Moment hierarchy for the spin-1/2 XY model in a field on the pendant-spin CdSO₄ net, J = (1, 1, 1), h = 1

Spins 1/2 with Pauli matrices X, Y, Z sit on the infinite CdSO₄ net with one extra site hanging from every site. Its 3D cell has four sites (A1, A2, B1, B2), and A1(1,0,0) is A1 shifted by (1,0,0) cells. Each cell's six bonds form three symmetry classes:
class 1, J₁ = 1: A1–A1(1,0,0), A2–A2(0,1,0) (making chains)
class 2, J₂ = 1: A1–A2, A1–A2(0,0,1) (making chains)
class 3, J₃ = 1: A1–B2, A2–B1 (to the pendant sites, making dimers)
H = Σ J (XᵢXⱼ + YᵢYⱼ) − h Σ Zᵢ counts each bond once, with h = 1. Bound the ground-state energy per site, e.

Bounds and proved ranges are rounded outwards (lower ends down, upper ends up). Gaps and percentages come from the printed numbers.

Let t₁, t₂, t₃ be the means of ⟨XX + YY⟩ over each class and m(A), m(B) those of ⟨Z⟩ over each letter's sites. Then e = 0.5 t₁ + 0.5 t₂ + 0.5 t₃ − 0.5 m(A) − 0.5 m(B). Averaged over spin rotations about z, a bond has ⟨XX⟩ = ⟨YY⟩ = t/2. Squares give a first bound. Products are symmetrized, so that anticommuting strings cancel, and a string outside H is bounded by ±1.
Call A1 site 0 and A1(1,0,0), A1(−1,0,0), A2, A2(0,0,1), B2 sites 1 to 5, with T₁ = X₀X₁+X₀X₂+Y₀Y₁+Y₀Y₂, T₂ = X₀X₃+X₀X₄+Y₀Y₃+Y₀Y₄, T₃ = X₀X₅+Y₀Y₅ and T₄ = Z₀. For V = −3.9 − 0.5 T₁ − 0.5 T₂ − 0.5 T₃ + T₄,
  0 ≤ V² = 15.21 + 3.9 T₁ + 3.9 T₂ + 3.9 T₃ − 7.8 T₄ + 0.25 T₁² + 0.5 T₁T₂ + 0.5 T₁T₃ − T₁T₄ + 0.25 T₂² + 0.5 T₂T₃ − T₂T₄ + 0.25 T₃² − T₃T₄ + T₄².
On average T₁ = 2t₁, T₂ = 2t₂, T₃ = t₃, T₄ = m(A), T₁² ≤ 12, T₁T₂ ≤ 8, T₁T₃ ≤ 4, T₁T₄ = 0, T₂² ≤ 12, T₂T₃ ≤ 4, T₂T₄ = 0, T₃² ≤ 4, T₃T₄ = 0 and T₄² = 1, so 7.8 t₁ + 7.8 t₂ + 3.9 t₃ − 7.8 m(A) ≥ −31.21.
Call B1 site 0 and A2 site 1, with T₁ = X₀X₁+Y₀Y₁ and T₂ = Z₀. For V = −1.5 − 0.5 T₁ + T₂,
  0 ≤ V² = 2.25 + 1.5 T₁ − 3T₂ + 0.25 T₁² − T₁T₂ + T₂².
On average T₁ = t₃, T₂ = m(B), T₁² ≤ 4, T₁T₂ = 0 and T₂² = 1, so 1.5 t₃ − 3m(B) ≥ −4.25.
Multiplying by 5/78 and 1/6 and adding gives e ≥ −2.7090.

Any state bounds e from above. These repeat a unit along the given cell vectors, perhaps with commuting or disjoint gates on top, so that interval arithmetic can evaluate them on the infinite lattice.
optimized unit | repeated by | e ≤
eight unentangled spins | (1,1,0) (1,−1,0) (0,0,1) | −1.7601
eight spins with 12 commuting gates exp(−iθSᶻSᶻ), one a bond, in local axes | (1,1,0) (1,−1,0) (0,0,1) | −1.8574
one 16-site cluster | (1,1,0) (1,−1,1) (1,−1,−1) | −1.8339
one 16-site cluster joined by two 4-site gates | (2,0,0) (1,1,1) (0,2,0) | −1.8571

The matrix ⟨P†Q⟩ over any list of operators is positive semidefinite in every state. A ground state averaged over symmetries keeps its energy, so entries can be equated under translations and 16 point operations, and many vanish or coincide by spin symmetries and time reversal. Optimizing over the remaining entries, or moments, is a semidefinite program, whose dual certificate is verified in interval arithmetic. Lists are centred on A1 and B1, with 1 included, and reach is the sum of an operator's sites' distances from the centre, in bonds. For example, with A1, A1(1,0,0), A2, B2 as sites 0 to 3, the matrix's real part includes
P \ Q | X₀ | X₁ | X₂ | iZ₀Y₂ | iZ₀Y₃
X₀ | 1 | (1/2)t₁ | (1/2)t₂ | (1/2)t₂ | (1/2)t₃
X₁ | (1/2)t₁ | 1 | ⟨X₁X₂⟩ | 0 | 0
X₂ | (1/2)t₂ | ⟨X₁X₂⟩ | 1 | −⟨Z₀Z₂⟩ | 0
iZ₀Y₂ | (1/2)t₂ | 0 | −⟨Z₀Z₂⟩ | 1 | ⟨Y₂Y₃⟩
iZ₀Y₃ | (1/2)t₃ | 0 | 0 | ⟨Y₂Y₃⟩ | 1

rung | operators added (how many at each centre) | moments | e ≥ | relative gap to −1.8574 | uncertified t₁, t₂, t₃, m(A), m(B) | seconds
1 | X, Y, Z to reach 1 (18+6); H's own bond strings to reach 1 (10+2) | 26 | −2.2632 | 22% | −1.36, −1.36, −1.24, 0.02, 0.55 | <0.1
2 | X, Y, Z to reach 2 (66+18); H's own bond strings to reach 3 (42+10) | 229 | −2.2632 | 22% | −1.36, −1.36, −1.24, 0.02, 0.55 | <0.1
3 | other Pauli strings on bonds to reach 1 (35+7) | 315 | −1.9756 | 6.4% | −1.09, −1.09, −0.91, 0.15, 0.71 | 0.1
4 | products of spins two steps apart to reach 2 (234+36) | 1152 | −1.9225 | 3.5% | −1.06, −1.06, −0.88, 0.15, 0.70 | 1
5 | X, Y, Z to reach 3 (192+66); other Pauli strings on bonds to reach 3 (147+35); three-spin products to reach 2 (270+0) | 4334 | −1.8985 | 2.2% | −1.04, −1.04, −0.87, 0.16, 0.70 | 28
Three-spin products live on connected triples.

Starting from rung 4's −1.9225, each group of operators is either dropped or extended by one shell, and the extensions' gains were used to choose rung 5:
operators | e ≥ if dropped | next reach (how many) | moments | e ≥ if extended
X, Y, Z | −1.9312 | 3 (192+66) | 2042 | −1.9099
H's own bond strings | −1.9257 | 5 (138+42) | 1995 | −1.9174
other Pauli strings on bonds | −1.9343 | 3 (147+35) | 2013 | −1.9156
products of spins two steps apart | −1.9756 | not run | – | –
three-spin products | absent | 2 (270+0) | 1381 | −1.9166
Dropping products of spins two steps apart costs most, 0.0531 or 82% of that rung's gap. Of the extensions that were run, that of X, Y, Z gains most, 0.0126 or 19% of that rung's gap. Adding other Pauli strings on bonds gained 0.2876 at first, but only 0.0118 of that is lost by dropping them now.

Rung 5 raises the −2.7090 worked out above to −1.8985, with a separate certificate that isn't printed. So −1.8985 ≤ e ≤ −1.8574, which is 0.0973 to 0.1384 below the unentangled state's −1.7601. Diagonalizing 16 sites with periods (1,1,0) (1,−1,1) (1,−1,−1) gives an uncertified −1.9222, which the lower bound rules out for the infinite lattice. Minimizing and maximizing a mean under rung 4 and e ≤ −1.8574 bounds it too.
symmetry-averaged mean | rung 5, uncertified | best trial state | proved range
t₁ | −1.037 | −1.012 | −1.234 to −0.782
t₂ | −1.037 | −1.012 | −1.234 to −0.780
t₃ | −0.866 | −0.833 | not run
m(A) | 0.156 | 0.163 | not run
m(B) | 0.701 | 0.695 | 0.328 to 0.934
XX on A1–A2(1,0,0) (2 steps) | 0.447 | not run | 0.273 to 0.524
XX on A1–B1 (2 steps) | 0.349 | not run | 0.148 to 0.495
XX on A1–A1(0,1,0) (3 steps) | −0.445 | not run | −0.751 to 0.112
XX on A1–A2(1,1,0) (3 steps) | −0.444 | not run | not run
XX on A1–A1(1,1,0) (4 steps) | 0.465 | not run | not run

At other values of h, rung 4 and a state with commuting gates, its repeating unit and angles chosen afresh for each row, give these bounds, beside some of the rung's uncertified means:
h | e ≥ | e ≤ | relative gap | m(A) | m(B) | XX on A1–A2(1,0,0)
0.25 | −1.7046 | −1.6370 | 4.1% | 0.03 | 0.21 | 0.45
0.5 | −1.7509 | −1.6849 | 3.9% | 0.06 | 0.43 | 0.45
0.75 | −1.8255 | −1.7600 | 3.7% | 0.10 | 0.59 | 0.45
1.25 | −2.0368 | −1.9731 | 3.2% | 0.20 | 0.78 | 0.44
1.5 | −2.1651 | −2.1038 | 2.9% | 0.25 | 0.83 | 0.44
2 | −2.4563 | −2.4029 | 2.2% | 0.35 | 0.90 | 0.42